An angle-dependent inverse-square term in three dimensions

(a) In polar coordinates in three dimensions, let K = −∇² − 2/r + V(θ)/r² with V = cos θ (ħ²/2m = 1). Decide whether K is bounded below, and if so enclose its lowest energy E₀.
(b) As in (a), with V = 4 cos θ.
(c) As in (a), with V = 16 cos θ.

Bounds are rounded outwards (lower ones down, upper ones up). Gaps and percentages come from the rounded numbers as printed.

(a) Let Λ be the lowest level of the angular operator H = L² + V. The radial problem has Λ/r², so by Hardy's inequality K is bounded below if Λ > −1/4, and not if Λ < −1/4. The ground state of H has no node, so work among functions of θ alone. The angular Laplacian is Δψ = ψ″ + ψ′ cot θ, with weight sin θ. With c = cos θ ∈ [−1, 1], V = c.

For real W(θ), integrating ‖ψ′ + Wψ‖² by parts gives H = A†A + U, with A = d/dθ + W and U = V + div W − W², where div W = W′ + W cot θ. As A†A ≥ 0, Λ ≥ inf U, and a number lies under U if the difference can be written with no negative term. With W = a sin θ, U = a²c² + (2a + 1)c − a², and inf U is largest near a = −0.431. For W = −(5/12) sin θ,
  div W = −5c/6 and W² = 25/144 − 25c²/144
  U = 25c²/144 + c/6 − 25/144
  U + 43/200 = 25c²/144 + c/6 + 149/3600 = (25/144)(c + 12/25)² + 1/720 ≥ 0
so Λ ≥ −43/200 = −0.215.

Take ψ = 1 − c/2, so that ψ′ = (1/2) sin θ. Averaging over the normalized measure, ⟨cⁿ⁺²⟩/⟨cⁿ⟩ = (n + 1)/(n + 3) and odd moments vanish, so ⟨c²⟩ = 1/3. Then
  norm = ⟨c²/4 − c + 1⟩ = 1/12 + 1 = 13/12
  kinetic = ⟨−c²/4 + 1/4⟩ = −1/12 + 1/4 = 1/6
  potential = ⟨c³/4 − c² + c⟩ = −1/3
and Λ ≤ (1/6 − 1/3)/(13/12) = −2/13 < −0.153.

So K is bounded below. Its Friedrichs extension has E₀ = −4/(1 + 2√(Λ + 1/4))², which increases with Λ: E₀ ≥ −4/(1 + 2√(7/200))² = −4/(1 + √14/10)² > −2.119 and E₀ ≤ −4/(1 + 2√(5/52))² = −4/(1 + √65/13)² < −1.523.

So −2.119 ≤ E₀ ≤ −1.523, a gap of 39% of the binding energy. Numerically (uncertified) E₀ ≈ −1.5475. On the same scale the lower bound misses it by 37%, and the upper by 1.6%.

(b) With c = cos θ ∈ [−1, 1], V = 4c.

With W = (bc + a) sin θ, U = b²c⁴ + 2abc³ + (a² − b² + 3b)c² + (−2ab + 2a + 4)c − a² − b, and inf U is largest near a = −1.38 and b = −0.250. For W = (−7c/30 − 41/30) sin θ,
  div W = −7c²/10 − 41c/15 + 7/30 and W² = −49c⁴/900 − 287c³/450 − 136c²/75 + 287c/450 + 1681/900
  U = 49c⁴/900 + 287c³/450 + 167c²/150 + 283c/450 − 1471/900
  U + 1681/960 = (c + 5/12)²[(c + 1)(49c/900 + 581/1080) + 1771/43200] + (1/32)(c + 7/10)² + (533/691200 − 17c/97200) ≥ 0
so Λ ≥ −1681/960 > −1.752.

Take ψ = 1 − 7c/4 + c², so that ψ′ = (7/4 − 2c) sin θ. Averaging over the normalized measure, ⟨cⁿ⁺²⟩/⟨cⁿ⟩ = (n + 1)/(n + 3) and odd moments vanish, so ⟨c²⟩ = 1/3 and ⟨c⁴⟩ = 1/5. Then
  norm = ⟨c⁴ − 7c³/2 + 81c²/16 − 7c/2 + 1⟩ = 1/5 + 27/16 + 1 = 231/80
  kinetic = ⟨−4c⁴ + 7c³ + 15c²/16 − 7c + 49/16⟩ = −4/5 + 5/16 + 49/16 = 103/40
  potential = ⟨4c⁵ − 14c⁴ + 81c³/4 − 14c² + 4c⟩ = −14/5 − 14/3 = −112/15
and Λ ≤ (103/40 − 112/15)/(231/80) = −1174/693 < −1.694.

So −1.752 ≤ Λ ≤ −1.694, a gap of 4.0% of Λ's distance from the Hardy limit (1.45). Numerically (uncertified) Λ ≈ −1.7049. On the same scale the lower bound misses it by 3.2%, and the upper by 0.75%. As Λ < −1/4, K is unbounded below: shrinking a state sends its energy to −∞.

(c) With c = cos θ ∈ [−1, 1], V = 16c.

With W = (bc + a) sin θ, U = b²c⁴ + 2abc³ + (a² − b² + 3b)c² + (−2ab + 2a + 16)c − a² − b, and inf U is largest near a = −3.18 and b = −0.623. For W = (−16c/25 − 16/5) sin θ,
  div W = −48c²/25 − 32c/5 + 16/25 and W² = −256c⁴/625 − 512c³/125 − 6144c²/625 + 512c/125 + 256/25
  U = 256c⁴/625 + 512c³/125 + 4944c²/625 + 688c/125 − 48/5
  U + 1089/100 = (c + 5/8)²[(c + 1)(256c/625 + 1984/625) + 44/625] + (16/625)(c + 15/16)² ≥ 0
so Λ ≥ −1089/100 = −10.89.

Take ψ = 1 − 6c + 6c², so that ψ′ = (6 − 12c) sin θ. Averaging over the normalized measure, ⟨cⁿ⁺²⟩/⟨cⁿ⟩ = (n + 1)/(n + 3) and odd moments vanish, so ⟨c²⟩ = 1/3 and ⟨c⁴⟩ = 1/5. Then
  norm = ⟨36c⁴ − 72c³ + 48c² − 12c + 1⟩ = 36/5 + 16 + 1 = 121/5
  kinetic = ⟨−144c⁴ + 144c³ + 108c² − 144c + 36⟩ = −144/5 + 36 + 36 = 216/5
  potential = ⟨576c⁵ − 1152c⁴ + 768c³ − 192c² + 16c⟩ = −1152/5 − 64 = −1472/5
and Λ ≤ (216/5 − 1472/5)/(121/5) = −1256/121 < −10.38.

So −10.89 ≤ Λ ≤ −10.38, a gap of 4.8% of Λ's distance from the Hardy limit (10.6). Numerically (uncertified) Λ ≈ −10.856. On the same scale the lower bound misses it by 0.32%, and the upper by 4.5%. As Λ < −1/4, K is unbounded below: shrinking a state sends its energy to −∞.